Young-diagram inequalities for the SU(3) comb with two-site teeth

For each n ∈ ℤ, the sites aₙ, bₙ and cₙ have three states (colours), P swaps two sites, and

H = Σₙ [P(aₙ, aₙ₊₁) + P(aₙ, bₙ) + P(bₙ, cₙ)].

Bound the ground-state energy per cell, e, in exact rationals.

Bounds and percentage ranges are rounded outwards (lower ends down, upper ends up), but values after ≈ are rounded to the nearest. The gap and percentages come from the printed bounds.

Averaged over n, let x = ⟨P(aₙ, aₙ₊₁)⟩, y = ⟨P(aₙ, bₙ)⟩ and z = ⟨P(bₙ, cₙ)⟩, so that e = x + y + z. A block here is two groups of sites, with one coupling inside each and one between them. The sum P(A) of all swaps in a group equals Σ(column − row) over the boxes of its Young diagram, which has at most three rows and is written by row lengths. The swaps across are P(A; B) = P(A ∪ B) − P(A) − P(B), and α⊗β → γ gives the diagrams of A, B and A ∪ B. A block's lowest level is a linear inequality on the means, and a linear program combines these.

Single bonds give x ≥ −1, y ≥ −1 and z ≥ −1, so e ≥ −1 − 1 − 1 = −3. Such blocks of three gain nothing in x, y and z alone.

Blocks of four sites:
- P(a₁, b₂, a₃; a₂) is least for [21]⊗[1] → [211], at −2 − 0 = −2, so 2x + y ≥ −2 (the last optimum had −3).
Then e = (1/2)(2x + y) + (1/2)y + z ≥ −1 − 1/2 − 1 = −5/2 = −2.5. An optimal point is x = −1/2, y = −1, z = −1. Such blocks of five or six gain nothing in x, y and z alone.

Bring in the uncoupled p = ⟨P(aₙ, cₙ)⟩, which must cancel in the end:
- P(a₁, b₂, c₂, a₃; a₂) is least for [22]⊗[1] → [221], at −2 − 0 = −2, tied with [31]⊗[1] → [311], so 2x + y + p ≥ −2.
- 2P(a₁, c₁; b₁) − P(a₁, c₁) is least for [11]⊗[1] → [111], at 2(−3 + 1) − (−1) = −3, tied with [2]⊗[1] → [21], so 2y + 2z − p ≥ −3.
Then e = (1/4)(2x + y) + (1/4)(2x + y + p) + (1/4)(2y + 2z − p) + (1/2)z ≥ −1/2 − 1/2 − 3/4 − 1/2 = −9/4 = −2.25. An optimal point is x = −3/4, y = −1/2, z = −1, p = 0.

All two-group blocks of up to six among seven consecutive sites (ordered a₁, b₁, c₁, a₂, …), with 15 unknowns, give e ≥ −47/21 ≈ −2.2381 from 9 inequalities, a separate certificate that is not printed. The uncoupled p was picked with hindsight, by trying subsets of the means in this program's certificate.

From above, take products of antisymmetrized blocks. A swap is −1 inside one, and between blocks its mean is the chance of equal colours. Periods of 1, 2, 3 and 4 cells were searched.
- Single sites, repeated every two cells: give colour 1 to a₁, c₁, b₂ and colour 2 to b₁, a₂, c₂. Then x = 0, y = 0 and z = 0, so e ≤ 0.
- Pairs, repeated every three cells: antisymmetrize b₁c₁ in colours {1, 2}, a₂a₃ in colours {1, 2}, b₂c₂ in colours {1, 3} and b₃c₃ in colours {1, 3}; give colour 3 to a₁. Then x = (2×0 − 1)/3 = −1/3, y = (0 + 2×1/4)/3 = 1/6 and z = −1, so e ≤ −7/6 ≈ −1.1667.
- Up to three sites, repeated every cell: antisymmetrize a₁b₁c₁ in a singlet. Then x = 1/3, y = −1 and z = −1, so e ≤ −5/3 ≈ −1.6667.

Numerically, weighted clusters of 9 sites certify e ≥ −2.083 (2 s for the best cluster tried), and a matrix-product state of bond dimension 32 certifies e ≤ −2.019 (2 s). The gap between the rational bounds −47/21 (from all two-group blocks) and −5/3 is 0.571, about 19% of the best upper bound's depth below the infinite-temperature energy of 1. By the numerical bounds, the rational lower bound's own error is 27 to 39% of that gap.

The matrix-product state has x = −0.302, y = −0.750, z = −0.968 and p = −0.546 (uncertified). Its excess over −9/4, which includes its own error, is the sum of each inequality's slack times its multiplier:

inequality | slack | multiplier | product
2x + y ≥ −2 | 0.646 | 1/4 | 0.162
2x + y + p ≥ −2 | 0.100 | 1/4 | 0.025
2y + 2z − p ≥ −3 | 0.110 | 1/4 | 0.028
z ≥ −1 | 0.032 | 1/2 | 0.016

These products, from the rounded means, add up to 0.231.